Two atoms in a one-dimensional trap with a point barrier

Atoms A and B of masses 3 and 2 move on a continuous line, each in a harmonic trap with ħ = ω = 1, at whose centre sits a fixed point barrier C. Pairs repel by gδ(x − x′), with g(AB) = 1, g(AC) = 3 and g(BC) = 10. E is the lowest level of even parity.

Bounds are rounded outwards (lower ones down, upper ones up). Gaps come from the printed numbers.

In mass-scaled coordinates this is a plane oscillator, where a pair of reduced mass μ makes a δ line of strength γ = g√μ: 1√(6/5) = 1.0954 for AB, 3√3 = 5.1962 for AC and 10√2 = 14.142 for BC. Each ordering fills a wedge of angle φ, with cos²φ = (6/5) × 3/3² = 2/5 (50.768°) for BAC, cos²φ = (6/5) × 2/2² = 3/5 (39.232°) for ABC and φ = 90° for ACB. Free levels are 1, 3, 3, 3, 5, 5, 5, 5, …, and hard cores on all three pairs give 1 + 180°/90.000° in ACB, so 1 ≤ E ≤ 3.

In the free state with (0, 0) quanta along and across AB, √π V = 1.0954 + 5.1962 + 14.142 ≈ 20.434, so first order estimates 1 + 20.434/√π = 12.529, beyond even the hard-core value.

Weinstein weakens each line by letting it act on only n Hermite modes. With G their free resolvent, each negative eigenvalue of 1/γ + G(ε) is a level lifted above ε. Take ε = 2.36 and the mode exp(−x²/2), which leaves 1.86 for the motion across. On one line G = Γ(−0.68)/2Γ(−0.18) = 0.3239. Between lines √π G = Σⱼ C(2j, j) 4⁻ʲ cos²ʲφ/(2j + 1 − ε):
AB and AC: −1/1.36 + (1/5)/0.64 + (3/50)/2.64 + (1/50)/4.64 + (7/1000)/6.64 + …, so the whole series gives G = −0.2225
AB and BC: −1/1.36 + (3/10)/0.64 + (27/200)/2.64 + (27/400)/4.64 + (567/16000)/6.64 + …, so G = −0.1080
AC and BC: −1/1.36, so G = −0.4148.
On AB, AC and BC, 1/γ + G = [[0.9129 + 0.3239, −0.2225, −0.1080], [−0.2225, 0.1925 + 0.3239, −0.4148], [−0.1080, −0.4148, 0.0707 + 0.3239]], with eigenvalues −0.0057, 0.853 and 1.30. Of one free level under 2.36, none can stay, so E ≥ 2.36. At 2.41, [[1.291, −0.193, −0.070], [−0.193, 0.571, −0.400], [−0.070, −0.400, 0.449]] lifts zero of one, too few.

Rayleigh–Ritz with polynomials in each wedge's polar coordinates gives upper bounds. Gaps are relative to the shift from 1, about 1.83.
n | trial functions | lower | upper | gap | time
1 | hard cores | 2.36 | 3.00 | 35% | 0.13 s
2 | 19 | 2.799 | 2.842 | 2.3% | 0.15 s
4 | 61 | 2.8290 | 2.8339 | 0.27% | 0.19 s
8 | 127 | 2.8328 | 2.8339 | 0.060% | 0.29 s
16 | 271 | 2.83361 | 2.83389 | 0.015% | 0.56 s
32 | 433 | 2.833806 | 2.833886 | 0.0044% | 1.4 s
So 2.833806 ≤ E ≤ 2.833886. Eight modes give 2.723 without AB (whose trial ⟨V⟩ is 0.020), 2.078 without AC (whose trial ⟨V⟩ is 0.126) and 2.057 without BC (whose trial ⟨V⟩ is 0.049).

The same methods enclose the other low levels of this symmetry.
level | free | bounds (lower at n = 8) | all cores hard
second | 3 | [3.51191, 3.51213] | 1 + 180°/50.768° ≈ 4.546 in BAC
third | 3 | [4.720778, 4.720858] | 3 + 180°/90.000° ≈ 5.000 in ACB
fourth | 3 | [4.7836, 4.7875] | 1 + 360°/90.000° ≈ 5.000 in ACB
fifth | 5 | [5.055518, 5.055519] | 1 + 180°/39.232° ≈ 5.588 in ABC
sixth | 5 | [5.44959, 5.45025] | 3 + 180°/50.768° ≈ 6.546 in BAC

Scaling all couplings:
g(AB), g(AC), g(BC) | lower at n = 16 | upper
0.1, 0.3, 1 | 1.77240 | 1.77254
0.5, 1.5, 5 | 2.62336 | 2.62376
2, 6, 20 | 2.92321 | 2.92341
10, 30, 100 | 2.98501 | 2.98517